O(2) quantum rotors on the body-centred cubic lattice

Each site of the infinite body-centred cubic lattice has a unit vector n with 2 components, whose squared angular momentum L² has levels l². A site has 8 neighbours.
H = ½ Σ L_i² − Σ_⟨ij⟩ n_i·n_j.
Bound the ground-state energy per site, e.

Bounds are rounded outwards (lower ones down, upper ones up). Gaps come from the printed bounds.

Write the coupling as −4n·γn, where the matrix γ has 1/8 on bonds. Then −1 ≤ γ ≤ 1, and dropping L² gives e ≥ −4. Next give each bond the share |γ_ij| of its ends' kinetic energy. Its ground state is rotation invariant, and there it is |γ_ij| times the pendulum L² − 8 cos θ, with cos θ = n_i·n_j, which is tridiagonal on the zonal harmonics C_l, since cos θ C_l = ½(C_(l+1) + C_|l−1|). Its off-diagonal entries are negative, so putting any positive numbers in place of the C_l bounds it by the least ratio of a row's value to its C_l. Successive ratios C_l/C_(l−1) = 0.758, 0.447, 0.28, 0.187, 0.148, 1, 1, … give at least −6.069. The shares add up to ½ per site, so e ≥ −3.035.

Completing a square gives L_i² ≥ div F_i − F_i² for any tangent field F_i. For a matrix B = b(γ), let F_i be the part of (Bn)_i tangent to the sphere, and s = n_i·(Bn)_i. Then L_i² ≥ B_ii − s + s² − (Bn)_i², and s² − s ≥ −1/4. What is left of H is a quadratic form in unit vectors, which its extreme eigenvalue bounds, so
e ≥ ½ tr b − 1/8 − ½ max(b² + 8γ),
with the trace taken per site and the maximum over −1 ≤ γ ≤ 1. Closed walks give tr γ² = 8/8² = 1/8, tr γ⁴ = 216/8⁴ and tr γ⁶ = 8000/8⁶, while tr γ = tr γ³ = tr γ⁵ = 0.
b = 2.15 − 1.86γ has tr b = 2.15 and b² + 8γ = 4.6225 + 0.002γ + 3.4596γ² ≤ 8.085, so e ≥ −3.093.
b = 2.81 − 1.63γ − 1.13γ² has tr b = 2.66875 and b² + 8γ = 7.8961 − 1.1606γ − 3.6937γ² + 3.6838γ³ + 1.2769γ⁴ ≤ 8.003, so e ≥ −2.793.
b = 2.83 − 1.41γ − 0.8γ² − 0.56γ³ has tr b = 2.73 and b² + 8γ = 8.0089 + 0.0194γ − 2.5399γ² − 0.9136γ³ + 2.2192γ⁴ + 0.896γ⁵ + 0.3136γ⁶ ≤ 8.009, so e ≥ −2.765.
The spherical model's b = √(8 − 8γ) has tr b ≥ 2.7746 by Gauss quadrature, so e ≥ −2.738, which is the spin-wave energy less 1/8.

From above, independent rotors with |ψ|² = exp(κ cos θ) have ⟨cos θ⟩ = m(κ) = I₁(κ)/I₀(κ) and energy (1/8)κm − 4m². At κ = 5.7, m = 0.90743 and e ≤ −2.647.

The table collects the lower bounds, by the degree of b. Gaps to −2.647 are relative to the best trial state's zero-point energy, −2.647 + 4 = 1.353.
method | e ≥ | gap | seconds
single bonds | −3.035 | 29% | –
degree 1 | −3.093 | 33% | 0.003
degree 2 | −2.793 | 11% | 0.008
degree 3 | −2.765 | 8.7% | 0.006
degree 5 | −2.745 | 7.2% | 0.02
degree 8 | −2.740 | 6.9% | 0.05
square root | −2.738 | 6.7% | 0.1
So −2.738 ≤ e ≤ −2.647. Second-order perturbation theory gives −(4 × 1)/2 ≈ −2.000, above a trial state. Spin waves give −4 + 1/2 × 2.775 ≈ −2.61, above a trial state.

With N components, the coupling scaled as N(N − 1), and the better lower bound's gap relative to the size of the upper bound:
N | factor | e ≥ (bonds) | e ≥ (square root) | e ≤ | state | gap
3 | 3 | −8.796 | −7.695 | −7.483 | product | 2.8%
5 | 10 | −28.62 | −24.46 | −23.88 | product | 2.4%
9 | 36 | −101.48 | −85.41 | −83.67 | product | 2.1%
16 | 120 | −335.60 | −280.17 | −274.92 | product | 1.9%
32 | 496 | −1380.00 | −1146.33 | −1126.07 | product | 1.8%